Free energy of the three-level solid-on-solid model on the stacked square–octagon lattice

The infinite stacked square–octagon lattice has sites A, B, C and D in each cell (x,y,z). The bonds are A–A(0,0,1), A–B, A–C, A–D(0,−1,0), B–B(0,0,1), B–C(−1,0,0), B–D, C–C(0,0,1), C–D, D–D(0,0,1) and their translates, where a bare letter means cell 0. Each site has a height h = 0 to 2, with steps gᵢⱼ = |hᵢ − hⱼ|, and eᵢ is 1 at either wall (h = 0 or 2) and 0 between them. The Boltzmann weight has a factor (5/6)^gᵢⱼ for each bond and (4/3)^eᵢ for each site. Z sums these weights on a box of N sites with free boundaries. Bound p = lim (ln Z)/N, which is −βf per site.

Bounds are rounded outwards (lower ones down, upper ones up), and the gaps between them come from the printed numbers.

Take the uniform product state. By Gibbs–Bogoliubov, p is at least any state's entropy plus its mean log weight, here ln 3 + (20/9) ln(5/6) + (2/3) ln(4/3), so p ≥ 0.8852.

Order the sites by z, then y, then x, then letter, and write the weight as a product of one factor W per site, which depends on that site and on a few earlier ones, its shield. Summing over the last site turns its W into a number R(shield), and so on backwards, so each site multiplies Z by between min R and max R. Moving a positive factor from some sites in one W to their translates in another leaves p unchanged, and can make R more even. Each site is numbered 0, and its shield 1, 2, … is the first k of its list, but always includes those before the semicolon, with which it interacts.
A: D(0,−1,0), A(0,0,−1); C(−1,0,0), C(0,0,−1), B(0,0,−1), D(0,0,−1), B(1,0,−1), A(0,1,−1)
B: A, C(−1,0,0), B(0,0,−1); D(0,0,−1), A(0,1,−1), C(0,0,−1), D(−1,0,0), D(0,−1,0)
C: A, C(0,0,−1); B, B(1,0,−1), D(0,0,−1), D(1,−1,0), D(1,0,−1), A(1,0,−1)
D: C, B, D(0,0,−1); A(0,1,−1), C(0,1,−1), B(0,1,−1), D(0,1,−1), A
Shield states are listed up to reflecting the heights.

With nothing moved, only the sites that interact with site 0 matter.
A: W = (5/6)^(g₀₁ + g₀₂) · (4/3)^e₀, so R(00) = 4/3 + 25/36 + 625/972 = 649/243, R(01) = R(10) = 10/9 + 5/6 + 125/162 = 220/81, R(02) = 2×25/27 + 25/36 = 275/108, R(11) = 2×25/27 + 1 = 77/27.
B: W = (5/6)^(g₀₁ + g₀₂ + g₀₃) · (4/3)^e₀, so R(000) = 1.333 + 0.579 + 0.447 = 2.359, R(001) = R(010) = R(100) = 1.111 + 0.694 + 0.536 = 2.341, R(002) = R(020) = R(022) = 0.926 + 0.579 + 0.643 = 2.148, R(011) = R(101) = R(110) = 0.926 + 0.833 + 0.643 = 2.402, R(012) = R(021) = R(102) = 2×0.772 + 0.694 = 2.238, R(111) = 2×0.7716 + 1 ≈ 2.543.
C: W = (5/6)^(g₀₁ + g₀₂) · (4/3)^e₀, so R(00) = 4/3 + 25/36 + 625/972 = 649/243, R(01) = R(10) = 10/9 + 5/6 + 125/162 = 220/81, R(02) = 2×25/27 + 25/36 = 275/108, R(11) = 2×25/27 + 1 = 77/27.
D: W = (5/6)^(g₀₁ + g₀₂ + g₀₃) · (4/3)^e₀, so R(000) = 1.333 + 0.579 + 0.447 = 2.359, R(001) = R(010) = R(100) = 1.111 + 0.694 + 0.536 = 2.341, R(002) = R(020) = R(022) = 0.926 + 0.579 + 0.643 = 2.148, R(011) = R(101) = R(110) = 0.926 + 0.833 + 0.643 = 2.402, R(012) = R(021) = R(102) = 2×0.772 + 0.694 = 2.238, R(111) = 2×0.7716 + 1 ≈ 2.543.
Hence, rounding outwards, 275/108 × 2.147 × 275/108 × 2.147 ≤ e^(4p) ≤ 77/27 × 2.544 × 77/27 × 2.544, and 0.849 ≤ p ≤ 0.991.

At k = 2, move factors from 2 of A to 0 of A; 1 of A to 0 of D; 1 of B to 0 of A; 3 of B to 0 of B; 2 of C to 0 of C; 2 of D to 0 of B and 3 of D to 0 of D.
A: W = (5/6)^(g₀₁ + g₀₂) · (4/3)^e₀ · (13/14)^(e₀ − e₂) · (17/16)^e₁ · (19/20)^e₀, so R(00) = 1.3458 + 0.7946 + 0.6490 ≈ 2.789, R(01) = 1.0414 + 0.8854 + 0.7232 = 2.650, R(02) = 2×0.9346 + 0.7946 ≈ 2.664, R(10) = 1.056 + 0.897 + 0.733 = 2.686, R(11) = 2×0.817 + 1 = 2.634.
B: W = (5/6)^(g₀₁ + g₀₂ + g₀₃) · (4/3)^e₀ · (20/19)^(−2e₀ + e₁ + e₃), so R(000) = 1.333 + 0.641 + 0.447 = 2.421, R(001) = R(100) = 2.296, R(002) = R(020) = R(022) = 2.210, R(010) = 2.416, R(011) = R(110) = 2.368, R(012) = 2.313, R(021) = R(102) = 2×0.733 + 0.731 = 2.197, R(101) = 2.249, R(111) = 2.393.
C: W = (5/6)^(g₀₁ + g₀₂) · (4/3)^e₀ · (17/18)^(e₀ − e₂), so R(00) = 1.3333 + 0.7353 + 0.6430 ≈ 2.712, R(01) = 1.049 + 0.833 + 0.729 = 2.611, R(02) = 2×0.926 + 0.735 = 2.587, R(10) = 1.111 + 0.882 + 0.772 = 2.765, R(11) = 2×0.8745 + 1 = 2.749.
D: W = (5/6)^(g₀₁ + g₀₂ + g₀₃) · (4/3)^e₀ · (16/17)^e₀ · (20/19)^(−e₀ + e₂ + e₃), so R(000) = 1.3209 + 0.6412 + 0.4424 ≈ 2.405, R(001) = R(010) = 2.281, R(002) = R(020) = R(022) = 2.196, R(011) = 2.236, R(012) = R(021) = 2×0.726 + 0.731 = 2.183, R(100) = 2.401, R(101) = R(110) = 2.354, R(102) = 2.298, R(111) = 2.380.
Hence, rounding outwards, 2.633 × 2.197 × 2.587 × 2.183 ≤ e^(4p) ≤ 2.790 × 2.422 × 2.766 × 2.405, and 0.871 ≤ p ≤ 0.952.

Next, arbitrary moved factors are optimized for each side separately, the lower one by a local search. The upper bound is then the Markov entropy decomposition, which replaces the entropy per site by that of a site given its shield. Gaps are relative to Δ = p − 0.8852, the gain over uniformly random states, which is 0.0215 at the midpoint of the best bounds.
k | shield states | p ≥ | p ≤ | gap/Δ | time
2 | 38 | 0.887 | 0.942 | 256% | 0.1 s
3 | 56 | 0.889 | 0.928 | 181% | 0.1 s
4 | 164 | 0.897 | 0.919 | 102% | 0.2 s
5 | 488 | 0.9034 | 0.9106 | 33% | 0.3 s
6 | 1,460 | 0.9046 | 0.9091 | 21% | 0.6 s
7 | 4,376 | 0.9053 | 0.9082 | 13% | 2 s
8 | 13,124 | 0.9056 | 0.9078 | 10% | 16 s

The Bethe approximation, 0.9062, is not excluded by the bounds. At k = 5, the upper bound is 0.991 with nothing moved, 0.9411 with one-site factors, 0.9109 with pairs and 0.9106 with triples, as with all factors.

The local distribution that attains the k = 8 upper bound has, uncertified, ⟨gᵢⱼ⟩ = 0.789 and ⟨eᵢ⟩ = 0.678, against 0.889 and 0.667 in the product state. With the weight (4/3)^(eᵢ) changed to w^(eᵢ), the bounds on p are these.
w | product state ≥ | k = 5 ≥ | k = 5 ≤
11/10 | 0.763 | 0.7794 | 0.7851
6/5 | 0.817 | 0.8341 | 0.8405
5/4 | 0.842 | 0.8606 | 0.8673
4/3 | 0.885 | 0.9034 | 0.9106
3/2 | 0.964 | 0.9845 | 0.9926
5/3 | 1.039 | 1.0601 | 1.0691
5/2 | 1.350 | 1.374 | 1.387